Ground-state bootstrap of a double well coupled to three harmonic modes

On the whole of ℝ⁴, with ħ = 1, H = ½(p_x² + p_y² + p_z² + p_w²) + V and
  V = 0.5(x² − 1)² + 0.5(y − x²/2)² + 0.5(z − y)² + w² + 2x²w².
Bound the ground energy E₀ on both sides.

Bounds, including derived ones, are rounded outwards (lower ones down, upper ones up). Widths, growth factors and percentages come from the printed numbers, and keep two significant digits.

Expanded, V = 0.625x⁴ + 2x²w² − 0.5x²y − x² + y² − yz + 0.5z² + w² + 0.5. The ground state is invariant under w → −w and x → −x. The partial derivatives of V are
  V_x = 2.5x³ + 4xw² − xy − 2x
  V_y = −0.5x² + 2y − z
  V_z = −y + z
  V_w = 4x²w + 2w
Stationarity, ⟨[H, O]⟩ = 0, gives
  O = xp_x: ⟨p_x²⟩ = 2.5⟨x⁴⟩ + 4⟨x²w²⟩ − ⟨x²y⟩ − 2⟨x²⟩
  O = yp_y: ⟨p_y²⟩ = −0.5⟨x²y⟩ + 2⟨y²⟩ − ⟨yz⟩
  O = zp_z: ⟨p_z²⟩ = −⟨yz⟩ + ⟨z²⟩
  O = wp_w: ⟨p_w²⟩ = 4⟨x²w²⟩ + 2⟨w²⟩
  O = p_y: −0.5⟨x²⟩ + 2⟨y⟩ − ⟨z⟩ = 0
  O = p_z: −⟨y⟩ + ⟨z⟩ = 0
So E₀ = ⟨ε⟩, with ε = 1.875x⁴ + 6x²w² − 1.25x²y − 2x² + 2y² − 2yz + z² + 2w² + 0.5.

Every state has ⟨O†O⟩ ≥ 0, and the ground state also has ⟨O†[H, O]⟩ ≥ 0, as O cannot lower its energy. For O = ∂_x + W, with a polynomial W, these are ⟨P⟩ ≥ 0 and ⟨N⟩ ≥ 0, where
  P = xV_x + W² − W_x, N = ½V_xx − 2WV_x + 0.5|∇W|², and likewise in the other variables.

From below:
  O = ∂_x + 0.4x: P₁ = 2.5x⁴ + 4x²w² − x²y − 1.84x² − 0.4
  O = ∂_y + 1.3y − 0.4z − 0.4x²: P₂ = 0.16x⁴ − 1.54x²y + 0.32x²z + 3.69y² − 2.04yz + 0.16z² − 1.3
  O = ∂_z − 0.4y + 0.8z − 0.2x²: P₃ = 0.04x⁴ + 0.16x²y − 0.32x²z + 0.16y² − 1.64yz + 1.64z² − 0.8
  O = ∂_w + 1.3w: P₄ = 4x²w² + 3.69w² − 1.3
  ε − 0.5P₁ − 0.5P₂ − 0.5P₃ − 0.5P₄ = 0.525x⁴ + 2x²w² − 0.06x²y − 1.08x² + 0.075y² − 0.16yz + 0.1z² + 0.155w² + 2.4
This equals 1.72 + 0.155w² + 2x²w² + vᵀGv, where the positive pivots of G's Gaussian elimination show that it is a sum of squares:
  v = (z, y, x², 1), G = [0.1, −0.08, 0, 0; −0.08, 0.075, −0.03, 0; 0, −0.03, 0.525, −0.54; 0, 0, −0.54, 0.68], pivots ≈ 0.10, 0.011, 0.44, 0.022
Hence E₀ ≥ 1.72.

From above:
  O = ∂_x + 3.38x: N₅ = −16.9x⁴ − 27.04x²w² + 6.76x²y + 17.27x² + 2w² − 0.5y + 4.7122
  O = ∂_y + 1.39y − 0.25z − 0.039x²: N₆ = −0.039x⁴ + 1.546x²y − 0.328x²z + 0.003042x² − 5.56y² + 3.78yz − 0.5z² + 1.9973
  O = ∂_z − 0.25y + 0.956z + 0.059x²: N₇ = 0.118x²y − 0.118x²z + 0.006962x² − 0.5y² + 2.412yz − 1.912z² + 0.988218
  O = ∂_w + 2.84w: N₈ = −22.72x²w² + 2x² − 11.36w² + 5.0328
  −ε − 0.12N₅ − 0.47N₆ − 0.67N₇ − 0.2N₈ + 0.06V_y − 0.02V_z = 0.17133x⁴ + 1.7888x²w² − 0.36688x²y + 0.23322x²z − 0.50849428x² + 0.9482y² − 1.39264yz + 0.51604z² + 0.032w² + 0.2y − 0.08z − 3.67286106
This equals −4.12 + 0.032w² + 1.7888x²w² + vᵀGv:
  v = (z, y, x², 1), G = [0.51604, −0.69632, 0.11661, −0.04; −0.69632, 0.9482, −0.18344, 0.1; 0.11661, −0.18344, 0.17133, −0.25424714; −0.04, 0.1, −0.25424714, 0.44713894], pivots ≈ 0.52, 0.0086, 0.066, 0.028
Hence E₀ ≤ 4.12.

Give weight 1 to x and w and weight 2 to y, z and each momentum. Both conditions, for all O up to a total weight, and stationarity, for products of two such O, form a semidefinite program in the moments. Its least and greatest ⟨H⟩ bound E₀, and its duals are checked exactly. The width between the bounds is relative to the zero-point energy, E₀ − min V ≈ 2.71.

constraints | free moments | lower | upper | width | seconds
⟨V⟩ with position moments only | 14 | 0 | none | — | 0.06
weight 2, without ⟨O†[H, O]⟩ ≥ 0 | 11 | 1.94 | none | — | 0.07
weight 2 (12 operators) | 11 | 1.94 | 3.56 | 0.60 | 0.1
weight 3 (28 operators) | 36 | 2.6967 | 2.82 | 0.045 | 0.2
weight 4 (72 operators) | 87 | 2.705933 | 2.70635 | 1.5×10⁻⁴ | 2
weight 5 (144 operators) | 226 | 2.70595262 | 2.70595315 | 2.0×10⁻⁷ | 42

Trial states give E₀ ≤ 2.83 (Hartree product) and E₀ ≤ 2.70595350 (15 oscillator states a variable). The bootstrap's upper bound passes the first at weight 3.

With constraints left out at weight 4, each bound's distance from the opposite end of the best interval, [2.70595262, 2.70595315], grows by the factor in brackets:

restriction | lower | upper
no O above weight 2 mixes variables | 2.669 (×1800) | 2.85 (×360)
no O above weight 2 mixes three variables | 2.705924 (×1.4) | 2.7072 (×3.1)
⟨O†O⟩ only without momenta | 2.56 (×7200) | 2.735 (×73)
⟨O†O⟩ only to weight 3 | 2.7042 (×87) | 2.7147 (×22)
no O of weight 4 acts on w | 2.70520 (×37) | 2.737 (×78)

The same constraints bound other means. The further columns are uncertified.

mean of | certified at weight 4 | a loose optimum at weight 2, without ⟨O†[H, O]⟩ ≥ 0 | Hartree product state
y | [0.21942, 0.21957] | 0.55 | 0.21
z | [0.21942, 0.21957] | 0.55 | 0.21
x² | [0.43884, 0.43914] | 1.10 | 0.42
y² | [0.50572, 0.50579] | 0.75 | 0.40
z² | [0.72624, 0.72632] | 0.97 | 0.54
w² | [0.27084, 0.27104] | 0.35 | 0.26
x²y² | [0.24297, 0.24317] | not fixed | 0.17
z²w² | [0.19545, 0.19559] | not fixed | 0.14
y²w² | [0.13505, 0.13514] | not fixed | 0.10

The covariance of x² and y² is in [0.02085, 0.02124], so they are correlated. O = x + 0.17xy + 0.11xz − 0.09x³ − 0.1xw² has zero mean, ⟨O[H, O]⟩ ≤ 0.4546 and ⟨O²⟩ ≥ 0.4161, so E₁ − E₀ ≤ 1.093 (diagonalization gives 0.605). A Gaussian with variances 0.38, 0.35, 0.5 and 0.27, centred at (0, 0.19, 0.19, 0), gives E₀ ≤ 2.847, above the best upper bound by 5.2% of the zero-point energy.